Testing eleven moments of two boson modes

The a are boson annihilation operators. Does any state have these means?
  (a) ⟨a₁a₂⟩ = 0.22, ⟨a₁³a₂⟩ = −0.1, ⟨a₁†a₁⟩ = 0.64, ⟨a₂†a₂⟩ = 1.54, ⟨a₁²a₂²⟩ = −0.4, ⟨a₁†²a₁²⟩ = 0.18, ⟨a₂†²a₂²⟩ = 0.38, ⟨a₂†a₁a₂²⟩ = 0.1, ⟨a₂†a₁²a₂⟩ = 0.4, ⟨a₁†a₂†a₁²⟩ = −0.18, ⟨a₁†a₂†a₁a₂⟩ = 0.48
  (b) ⟨a₁a₂⟩ = −1.16, ⟨a₁³a₂⟩ = 0.1, ⟨a₁†a₁⟩ = 0.94, ⟨a₂†a₂⟩ = 0.9, ⟨a₁²a₂²⟩ = 0, ⟨a₁†²a₁²⟩ = 1.04, ⟨a₂†²a₂²⟩ = 0.64, ⟨a₂†a₁a₂²⟩ = −0.5, ⟨a₂†a₁²a₂⟩ = 0, ⟨a₁†a₂†a₁²⟩ = 0.38, ⟨a₁†a₂†a₁a₂⟩ = 0.36
  (c) ⟨a₁a₂⟩ = 0.2, ⟨a₁³a₂⟩ = −0.2, ⟨a₁†a₁⟩ = 0.9, ⟨a₂†a₂⟩ = 0.56, ⟨a₁²a₂²⟩ = 0.2, ⟨a₁†²a₁²⟩ = 0.14, ⟨a₂†²a₂²⟩ = 0.2, ⟨a₂†a₁a₂²⟩ = 0.3, ⟨a₂†a₁²a₂⟩ = −0.1, ⟨a₁†a₂†a₁²⟩ = 0.1, ⟨a₁†a₂†a₁a₂⟩ = 0.2
  (d) ⟨a₁a₂⟩ = −0.28, ⟨a₁³a₂⟩ = 0.6, ⟨a₁†a₁⟩ = 0.4, ⟨a₂†a₂⟩ = 1.34, ⟨a₁²a₂²⟩ = 0.2, ⟨a₁†²a₁²⟩ = 0.3, ⟨a₂†²a₂²⟩ = 1.48, ⟨a₂†a₁a₂²⟩ = −0.3, ⟨a₂†a₁²a₂⟩ = 0, ⟨a₁†a₂†a₁²⟩ = −0.1, ⟨a₁†a₂†a₁a₂⟩ = 0.08

(a) For A = x₁·a₁†a₂† + x₂·a₁² + x₃·a₁a₂ + x₄·a₂†a₂ with real x, every state has ⟨A†A⟩ = xᵀMx ≥ 0. Here Mᵢⱼ is the real part of ⟨Oᵢ†Oⱼ⟩, for the operators O in A. The given means are real, so the adjoint of each operator has the same mean:
  M₁₁ = 1 + ⟨a₁†a₁⟩ + ⟨a₂†a₂⟩ + ⟨a₁†a₂†a₁a₂⟩; M₁₂ = ⟨a₁³a₂⟩; M₁₃ = ⟨a₁²a₂²⟩; M₁₄ = ⟨a₁a₂⟩ + ⟨a₂†a₁a₂²⟩
  M₂₂ = ⟨a₁†²a₁²⟩; M₂₃ = ⟨a₁†a₂†a₁²⟩; M₂₄ = ⟨a₂†a₁²a₂⟩
  M₃₃ = ⟨a₁†a₂†a₁a₂⟩; M₃₄ = ⟨a₂†a₁a₂²⟩
  M₄₄ = ⟨a₂†a₂⟩ + ⟨a₂†²a₂²⟩
With the given numbers, M = [[3.66, −0.1, −0.4, 0.32], [−0.1, 0.18, −0.18, 0.4], [−0.4, −0.18, 0.48, 0.1], [0.32, 0.4, 0.1, 1.92]]. No principal 2 × 2 minor is negative. Completing squares,
  50xᵀMx = (1/9)(−5x₁ + 9x₂ − 9x₃ + 20x₄)² + (5/3)(−5x₁ + 3x₃ + 5x₄)² + (1/801)(619x₁ + 89x₄)² − (30242/89)x₁².

The squared forms are independent, so a negative coefficient makes xᵀMx negative for some x, and no state has these means. For example, A = 3a₁a₂ + 6a₁² + a₁†a₂† − 2a₂†a₂ demands 1 − 4⟨a₁a₂⟩ + ⟨a₁†a₁⟩ + 5⟨a₂†a₂⟩ − 16⟨a₂†a₁a₂²⟩ + 6⟨a₁²a₂²⟩ − 24⟨a₂†a₁²a₂⟩ + 12⟨a₁³a₂⟩ + 10⟨a₁†a₂†a₁a₂⟩ + 36⟨a₁†a₂†a₁²⟩ + 36⟨a₁†²a₁²⟩ + 4⟨a₂†²a₂²⟩ ≥ 0, but 1 − 4·0.22 + 0.64 + 5·1.54 − 16·0.1 + 6·(−0.4) − 24·0.4 + 12·(−0.1) + 10·0.48 + 36·(−0.18) + 36·0.18 + 4·0.38 = −0.02.

(b) With the given numbers, M = [[3.2, 0.1, 0, −1.66], [0.1, 1.04, 0.38, 0], [0, 0.38, 0.36, −0.5], [−1.66, 0, −0.5, 1.54]]. Completing squares,
  50xᵀMx = (1/18)(19x₂ + 18x₃ − 25x₄)² + (1/414)(18x₁ + 115x₂ + 95x₄)² + (3/3611)(−668x₁ + 157x₄)² − (33206/157)x₁².

No state has these means: A = 2a₁a₂ − a₁² + a₁†a₂† + 2a₂†a₂ demands 1 + 4⟨a₁a₂⟩ + ⟨a₁†a₁⟩ + 5⟨a₂†a₂⟩ + 12⟨a₂†a₁a₂²⟩ + 4⟨a₁²a₂²⟩ − 4⟨a₂†a₁²a₂⟩ − 2⟨a₁³a₂⟩ + 5⟨a₁†a₂†a₁a₂⟩ − 4⟨a₁†a₂†a₁²⟩ + ⟨a₁†²a₁²⟩ + 4⟨a₂†²a₂²⟩ ≥ 0, but 1 + 4·(−1.16) + 0.94 + 5·0.9 + 12·(−0.5) − 2·0.1 + 5·0.36 − 4·0.38 + 1.04 + 4·0.64 = −0.52.

(c) With the given numbers, M = [[2.66, −0.2, 0.2, 0.5], [−0.2, 0.14, 0.1, −0.1], [0.2, 0.1, 0.2, 0.3], [0.5, −0.1, 0.3, 0.76]]. Completing squares,
  50xᵀMx = (5/2)(2x₁ + x₂ + 2x₃ + 3x₄)² + (1/18)(−30x₁ + 9x₂ − 25x₄)² + (1/657)(219x₁ − 95x₄)² − (2406/73)x₄².

No state has these means: A = −2a₁a₂ + a₁² + a₂†a₂ demands ⟨a₂†a₂⟩ − 4⟨a₂†a₁a₂²⟩ + 2⟨a₂†a₁²a₂⟩ + 4⟨a₁†a₂†a₁a₂⟩ − 4⟨a₁†a₂†a₁²⟩ + ⟨a₁†²a₁²⟩ + ⟨a₂†²a₂²⟩ ≥ 0, but 0.56 − 4·0.3 + 2·(−0.1) + 4·0.2 − 4·0.1 + 0.14 + 0.2 = −0.1.

(d) With the given numbers, M = [[2.82, 0.6, 0.2, −0.58], [0.6, 0.3, −0.1, 0], [0.2, −0.1, 0.08, −0.3], [−0.58, 0, −0.3, 2.82]]. Completing squares,
  50xᵀMx = (5/3)(6x₁ + 3x₂ − x₃)² + (1/21)(60x₁ + 7x₃ − 45x₄)² + (1/2184)(697x₁ + 312x₄)² − (97615/312)x₁².

No state has these means: A = −3a₁a₂ − 2a₁² + a₁†a₂† demands 1 + ⟨a₁†a₁⟩ + ⟨a₂†a₂⟩ − 6⟨a₁²a₂²⟩ − 4⟨a₁³a₂⟩ + 10⟨a₁†a₂†a₁a₂⟩ + 12⟨a₁†a₂†a₁²⟩ + 4⟨a₁†²a₁²⟩ ≥ 0, but 1 + 0.4 + 1.34 − 6·0.2 − 4·0.6 + 10·0.08 + 12·(−0.1) + 4·0.3 = −0.06.